100 spins with all-to-all anisotropic exchange: bounds from sums of squares

100 spins ½ in a fully symmetric state have ferromagnetic couplings along x and ferromagnetic ones along y, in a field (0, 0, 200). On the 101 states of S = 50, with [S_x, S_y] = iS_z,
H = −3 S_x² − S_y² − 200 S_z.
Bound the lowest eigenvalue E.

Bounds are rounded outwards (lower ones down, upper ones up). Gaps and percentages come from the printed numbers, unless stated otherwise.

A coherent state along the unit vector n has ⟨S_x²⟩ = 2475 n_x² + 25, so ⟨H⟩ = −7425 n_x² − 2475 n_y² − 10000 n_z − 100. At n = (√0.547071, 0, 0.673), E ≤ −10892.002. At the unrounded minimum the curvatures of ⟨H⟩/S are 162.32 and 198.00, so harmonic fluctuations would lower its −10892.0034 by (√198.00 − √162.32)²/4, to −10892.4461 (uncertified). With m the projection on the unrounded best n, the states m = 49 and 48 lie 180 and 359 above m = 50, and |⟨50|H|48⟩| ≈ 12.7. Mixing m ≥ 48 gives E ≤ −10892.4531, m ≥ 46 gives E ≤ −10892.4628 and m ≥ 42 gives E ≤ −10892.4631.

Berezin–Lieb. H is an integral over coherent-state projectors, which resolve the identity, of a function found by S_x → 51 n_x and S_x² → 51·51.5 n_x² − 25.5. So E is at least that function's minimum on the sphere. The function is −7879.5 n_x² − 2626.5 n_y² − 10200 n_z + 102. Adding 7879.5 (n² − 1) and completing squares, E ≥ 102 − 7879.5 − 5100²/7879.5 ≥ −11078.471.

Real squares. Adding 3 times the Casimir S_x² + S_y² + S_z² = 2550 gives H + 7650 = 2 S_y² + 3 S_z² − 200 S_z. Completing each square, E ≥ −7650 − 100²/3 ≥ −10983.334. Equality would need the sharp values S_y = 0 and S_z ≈ 33.3, against ΔS_x ΔS_y ≥ |⟨S_z⟩|/2 ≈ 16.65.

Complex squares are positive too, and bring in the commutators:
A = 0.0002 S_x + 0.02 iS_y, A†A = 0.00000004 S_x² + 0.0004 S_y² − 0.000004 S_z,
B = 3.0002 S_z − 99.99, B†B = 9.00120004 S_z² − 599.979996 S_z + 9998.0001.
With 3.0002 times the Casimir,
H + 7650.51 = 0.0002 S_x² + 2.0002 S_y² + 3.0002 S_z² − 200 S_z = A†A/0.0002 + B†B/3.0002 + r S_y² − 99.99²/3.0002,
where r = 2.0002 − 0.02²/0.0002 ≈ 0.00020 > 0. So E ≥ −7650.51 − 99.99²/3.0002 ≥ −10982.955.

Diagonalization gives E ≤ −10892.463108, which is about 0.460 below the best coherent state's −10892.0034. Gaps are shares of that 0.460. The ground state's unrounded moments give ⟨A†A/0.0002⟩ ≈ 45, ⟨B†B/3.0002⟩ ≈ 46 and ⟨r S_y²⟩ ≈ 0.0045. The harmonic estimate is too high by 3.7%. The best sums of squares of polynomials of degree d in the spin give these bounds, beside the (uncertified) moments of their dual solutions. Each row has its own certificate, which isn't printed, so d = 1 can beat the rounded squares above.
d | operators | E ≥ | gap | ⟨S_x²⟩ | ⟨S_y²⟩ | ⟨S_z²⟩ | ⟨S_z⟩ | time
1 | 4 | −10982.947322 | 19670% | 1439.15 | 0.19 | 1110.66 | 33.33 | 20 ms
2 | 9 | −10892.645768 | 40% | 1375.69 | 22.00 | 1152.30 | 33.72 | 60 ms
3 | 16 | −10892.467310 | 0.91% | 1376.16 | 22.55 | 1151.28 | 33.71 | 0.2 s
4 | 25 | −10892.463134 | 0.0057% | 1376.18 | 22.57 | 1151.25 | 33.71 | 0.5 s
exact | – | −10892.463109 | – | 1376.18 | 22.57 | 1151.25 | 33.71 | –

For other spins, with the linear terms multiplied by S/50, the energy, that scale and each method's gap are below. The row S = 50 uses the figures above, and the others unrounded ones.
S | E ≤ | scale | Berezin–Lieb | real squares | d = 1 | d = 2
25/2 | −692.247 | 0.234 | 20826% | 9562% | 9413% | 117%
25 | −2738.117 | 0.278 | 34028% | 16283% | 16148% | 78%
50 | −10892.463 | 0.460 | 40436% | 19755% | 19670% | 40%
100 | −43451.170 | 0.836 | 44144% | 21793% | 21746% | 20%